A particle on a graph of six sites and eight bonds with three leads

A particle hops with amplitude −1 along the bonds 1–2, 1–3, 2–3, 2–4, 3–4, 3–5, 4–6, 5–6, and along semi-infinite chains: two at site 3 and one at site 4. The graph's sites have energies ε, and the chains' sites 0. Is the bottom of the spectrum, E₀, a bound state below the band edge −2?
  (a) ε = (2, 1, 1, 1, 1, 0)
  (b) ε = (0, 0, 0, 1, 0, 0)
  (c) ε = (0, 0, 0, 0, 1, 0)
  (d) ε = (0, 0, 0, 0, 0, 0)

Bounds are rounded outwards (lower ones down, upper ones up). Percentages come from the rounded numbers as printed.

(a) No hopping is positive, so for any positive ψ, H minus the ratios Hψ/ψ is a sum of squares. The least ratio is therefore a lower bound, even if ψ is not normalizable. Let ψ change by a factor x with each step out along a chain, where the ratio is then −x − 1/x. With x = 6/11 and ψ = (10, 16, 25, 19, 12, 13), Hψ on the graph is
  20 − 16 − 25 = −21, 16 − 10 − 25 − 19 = −38, 25 − 10 − 16 − 19 − 12 − 300/11 = −652/11, 19 − 16 − 25 − 13 − 114/11 = −499/11, 12 − 25 − 13 = −26, −19 − 12 = −31
The least ratio is −499/209 there and −157/66 outside, so E₀ ≥ −499/209 ≥ −2.3876.

For an upper bound, take x = 5/9 and ψ = (3, 5, 8, 6, 4, 4). A chain at site i has the amplitudes ψᵢx, ψᵢx², …, which add ψᵢ²x²/(1 − x²) to the squared norm and −2ψᵢ²x/(1 − x²) to the energy. Over the chains Σψᵢ² = 164, so ⟨H⟩ = [−2(15 + 24 + 40 + 30 + 48 + 32 + 24 + 16) + 18 + 25 + 64 + 36 + 16 − 164·(45/28)]/[166 + 164·(25/56)] = −7876/3349 ≤ −2.3517. As that is below −2, the particle binds.

Hence −2.3876 ≤ E₀ ≤ −2.3517, a gap of 10% of the trial state's binding energy (2.3517 − 2 = 0.3517). Numerically (uncertified) E₀ ≈ −2.3546, so the lower bound has 92% of the slack.

(b) With x = 3/8 and ψ = (17, 21, 30, 17, 14, 11), Hψ is
  −21 − 30 = −51, −17 − 30 − 17 = −64, −17 − 21 − 17 − 14 − 45/2 = −183/2, 17 − 21 − 30 − 11 − 51/8 = −411/8, −30 − 11 = −41, −17 − 14 = −31
The least ratio is −61/20 there and −73/24 outside, so E₀ ≥ −3.05.

For an upper bound, take x = 2/5 and ψ = (5, 6, 9, 5, 4, 3). Over the chains Σψᵢ² = 187, so ⟨H⟩ = [−2(30 + 45 + 54 + 30 + 45 + 36 + 15 + 12) + 25 − 187·(20/21)]/[192 + 187·(4/21)] ≤ −3.0186. As that is below −2, the particle binds.

Hence −3.05 ≤ E₀ ≤ −3.0186, a gap of 3.1% of the trial state's binding energy (3.0186 − 2 = 1.0186). Numerically E₀ ≈ −3.0210, so the lower bound has 92% of the slack.

(c) With x = 4/11 and ψ = (15, 20, 27, 21, 9, 10), Hψ is
  −20 − 27 = −47, −15 − 27 − 21 = −63, −15 − 20 − 21 − 9 − 216/11 = −931/11, −20 − 27 − 10 − 84/11 = −711/11, 9 − 27 − 10 = −28, −21 − 9 = −30
The least ratio is −63/20 there and −137/44 outside, so E₀ ≥ −3.15.

For an upper bound, take x = 1/3 and ψ = (5, 7, 9, 7, 3, 3). Over the chains Σψᵢ² = 211, so ⟨H⟩ = [−2(35 + 45 + 63 + 49 + 63 + 27 + 21 + 9) + 9 − 211·(3/4)]/[222 + 211·(1/8)] = −6186/1987 ≤ −3.1132. As that is below −2, the particle binds.

Hence −3.15 ≤ E₀ ≤ −3.1132, a gap of 3.3% of the trial state's binding energy (3.1132 − 2 = 1.1132). Numerically E₀ ≈ −3.1172, so the lower bound has 89% of the slack.

(d) With x = 4/11 and ψ = (15, 20, 28, 21, 13, 11), Hψ is
  −20 − 28 = −48, −15 − 28 − 21 = −64, −15 − 20 − 21 − 13 − 224/11 = −983/11, −20 − 28 − 11 − 84/11 = −733/11, −28 − 11 = −39, −21 − 13 = −34
The least ratio is −16/5 there and −137/44 outside, so E₀ ≥ −16/5 = −3.2.

For an upper bound, take x = 1/3 and ψ = (5, 7, 9, 7, 4, 3). Over the chains Σψᵢ² = 211, so ⟨H⟩ = [−2(35 + 45 + 63 + 49 + 63 + 36 + 21 + 12) − 211·(3/4)]/[229 + 211·(1/8)] = −2150/681 ≤ −3.1571. As that is below −2, the particle binds.

Hence −3.2 ≤ E₀ ≤ −3.1571, a gap of 3.7% of the trial state's binding energy (3.1571 − 2 = 1.1571). Numerically E₀ ≈ −3.1636, so the lower bound has 85% of the slack.